A ring of 23 squares around 1/6 of a flux quantum

· A B C D · ·
· E ○ F G H I
· J ○ ○ K L M
N O ○ ○ P Q ·
R S T U V W ·

A flux f = 1/6 threads the hole ○, and the lettered unit squares are field-free, with Neumann walls. Bound the lowest eigenvalue λ₁ of the continuum magnetic Laplacian.

Bounds, including those on the difference between two levels, are rounded outwards (lower ones down, upper ones up). Gaps and that difference come from the printed bounds.

For an upper bound, let ψ have constant modulus, and let its phase change only across the strips from the hole to the outside: B, E, J, T and U of length 1; CF, NO and PQ of length 2; KLM of length 3; FGHI of length 4. They cross at right angles in F, and add like resistors, to Σ1/length = 85/12, so λ₁ ≤ (π/3)²/(23×85/12) ≤ 0.00674.

From below, split ψ into its means on the squares and a remainder, which costs at least π². That gives 1/λ₁ ≤ 1/a + 1/π², where a is the lowest level of the squares' graph Laplacian, with the phase π/3 on ST. Less 0.00408, that matrix has these Gaussian pivots:

square | neighbours | diagonal | pivot
A | B E | 1.99592 | 1.996
B | A C | 1.99592 | 1.495
C | B D F | 2.99592 | 2.327
D | C G | 1.99592 | 1.566
E | A J | 1.99592 | 1.265
F | C G | 1.99592 | 1.422
G | D F H K | 3.99592 | 2.184
H | G I L | 2.99592 | 2.538
I | H M | 1.99592 | 1.602
J | E O | 1.99592 | 1.168
K | G L P | 2.99592 | 2.424
L | H K M Q | 3.99592 | 2.880
M | I L | 1.99592 | 0.774
N | O R | 1.99592 | 1.996
O | J N S | 2.99592 | 1.626
P | K Q V | 2.99592 | 2.391
Q | L P W | 2.99592 | 1.628
R | N S | 1.99592 | 1.340
S | O R T | 2.99592 | 1.096
T | S U | 1.99592 | 1.083
U | T V | 1.99592 | 1.073
V | P U W | 2.99592 | 1.390
W | Q V | 1.99592 | 1.9×10⁻⁵

All 23 are positive, so a > 0.00408 and λ₁ ≥ 0.00407. On Crouzeix–Raviart triangles of diameter h:

h | edges | Liu's bound | linear Ritz | gap/Ritz | time
1 | 155 | 0.00438 | 0.00524 | 16% | 10 ms
1/2 | 586 | 0.00460 | 0.00495 | 7.1% | 30 ms
1/4 | 2276 | 0.00470 | 0.00484 | 2.9% | 50 ms
1/8 | 8968 | 0.004738 | 0.004793 | 1.1% | 0.2 s

Given Liu's bound on a higher level, Lehmann–Goerisch with quartic elements encloses two.

f | graph bound | given | λ₁ | λ₂ | strips' bound
1/10 | 0.00146 | λ₃ ≥ 0.264 | 0.001726 to 0.001727 | 0.1232 to 0.1233 | 12π²/48875 ≤ 0.00243
1/6 | 0.00407 | λ₃ ≥ 0.278 | 0.004764 to 0.004766 | 0.1127 to 0.1128 | 4π²/5865 ≤ 0.00674
1/5 | 0.00583 | λ₃ ≥ 0.286 | 0.006829 to 0.006830 | 0.1065 to 0.1066 | 48π²/48875 ≤ 0.00970
3/10 | 0.0127 | λ₃ ≥ 0.314 | 0.01500 to 0.01501 | 0.08707 to 0.08708 | 108π²/48875 ≤ 0.0219
2/5 | 0.0214 | λ₃ ≥ 0.338 | 0.02514 to 0.02515 | 0.06923 to 0.06925 | 192π²/48875 ≤ 0.0388
9/20 | 0.0252 | λ₃ ≥ 0.346 | 0.02965 to 0.02966 | 0.06271 to 0.06272 | 243π²/48875 ≤ 0.0491
1/2 | 0.0270 | λ₃ ≥ 0.349 | 0.03165 to 0.03166 | 0.06004 to 0.06005 | 12π²/1955 ≤ 0.0606

At f = 1/2 they avoid crossing by 0.0283 to 0.0284, and the lower quartic state has these probabilities, in percent and uncertified:

   ·  1.6  3.1  5.0  6.1    ·    ·
   ·  0.6    ○  5.8  6.6  7.4  7.8
   · <0.1    ○    ○  6.9  7.3  7.8
 0.4  0.3    ○    ○  6.5  7.0    ·
 0.6  0.9  2.1  3.9  5.7  6.6    ·